Inner projections for two particles on a 4-sphere, with van der Waals repulsion

Two spin-½ fermions on the surface of a 4-sphere in ℝ⁵ have H = −½(∇₁² + ∇₂²) + V, with V = 10/r⁶ along the chord r, for unit radius. E is the lowest level of symmetry ³P°, whose states are functions of r times z₁ − z₂.

Bounds are rounded outwards (lower ones down, upper ones up). Gaps come from the printed numbers.

Write the state as f(r) times the free state with orbital momenta 0 and 1. On f, H = 2 + K + V, and means ⟨…⟩ have the weight r⁵(4 − r²) on [0, 2]. Here Krᵏ = ¼k(k + 8) rᵏ − k(k + 4) rᵏ⁻², so Kr = −5/r + (9/4)r and Kr² = −12 + 5r². Its levels are 0, 5, 12, … ⟨Krᵏ⟩ = 0 and ⟨r⟩ = 32/21 give ⟨r⁻¹⟩ = 24/35, ⟨r²⟩ = 12/5, ⟨r³⟩ = 128/33, ⟨r⁴⟩ = 32/5, ⟨r⁵⟩ = 1536/143, ⟨r⁶⟩ = 128/7, ⟨r⁷⟩ = 2048/65, ⟨r⁸⟩ = 384/7, ⟨r⁹⟩ = 8192/85 and ⟨r¹⁰⟩ = 512/3.

Schwarz's inequality gives V ≥ |g⟩⟨g|/⟨g²/V⟩ for any g. Choosing g = (K − ε)f makes this weaker repulsion solvable: it lifts as many of K's levels above ε as the quadratic form G = ⟨fg⟩ + ⟨g²/V⟩ has negative directions. Try f = 1, with Kf = 0 and 1/V = r⁶/10:
⟨r⁶f²⟩ = ⟨r⁶⟩ = 128/7.
So G = (64/35)ε² − ε, negative from 0 to 0.547. Hence E − 2 ≥ 0.546.

At ε = 1.195, one level must be lifted:
f = 1 − 1.64r + 0.245r²
g = 8.2/r − 4.135 − 1.7302r + 0.932225r²
⟨fg⟩ ≈ ⟨8.2/r − 17.583 + 7.0602r + 2.756678r² − 1.952748r³ + 0.22839513r⁴⟩ ≈ −0.698282
⟨g²/V⟩ ≈ ⟨6.724r⁴ − 6.7814r⁵ − 1.1277055r⁶ + 2.9597244r⁷ − 0.47159087r⁸ − 0.32258714r⁹ + 0.086904345r¹⁰⟩ ≈ 0.697750.
G ≈ −0.000532 < 0, so E − 2 ≥ 1.195. Bazley's projection on 1, 2, 4, 8 and 16 of K's eigenfunctions gives 0.546, 1.014, 1.2030, 1.20689 and 1.2073870.

Building f from the first n of 1, r, r², …, with Rayleigh–Ritz in r, r², r³, …, encloses E − 2. Gaps are relative to V's shift of this level, about 1.21.
n | lower | upper | gap | time
2 | 1.14 | 1.28 | 12% | 10 ms
3 | 1.195 | 1.230 | 2.9% | 10 ms
4 | 1.197 | 1.221 | 2.0% | 20 ms
6 | 1.2067 | 1.2094 | 0.22% | 30 ms
8 | 1.20725 | 1.20758 | 0.027% | 40 ms
12 | 1.207383 | 1.207405 | 0.0018% | 70 ms
16 | 1.20738757 | 1.20738856 | 8.2×10⁻⁵% | 0.12 s
24 | 1.2073880456 | 1.2073880505 | 4.0×10⁻⁷% | 0.26 s
So 3.2073880456 ≤ E ≤ 3.2073880505.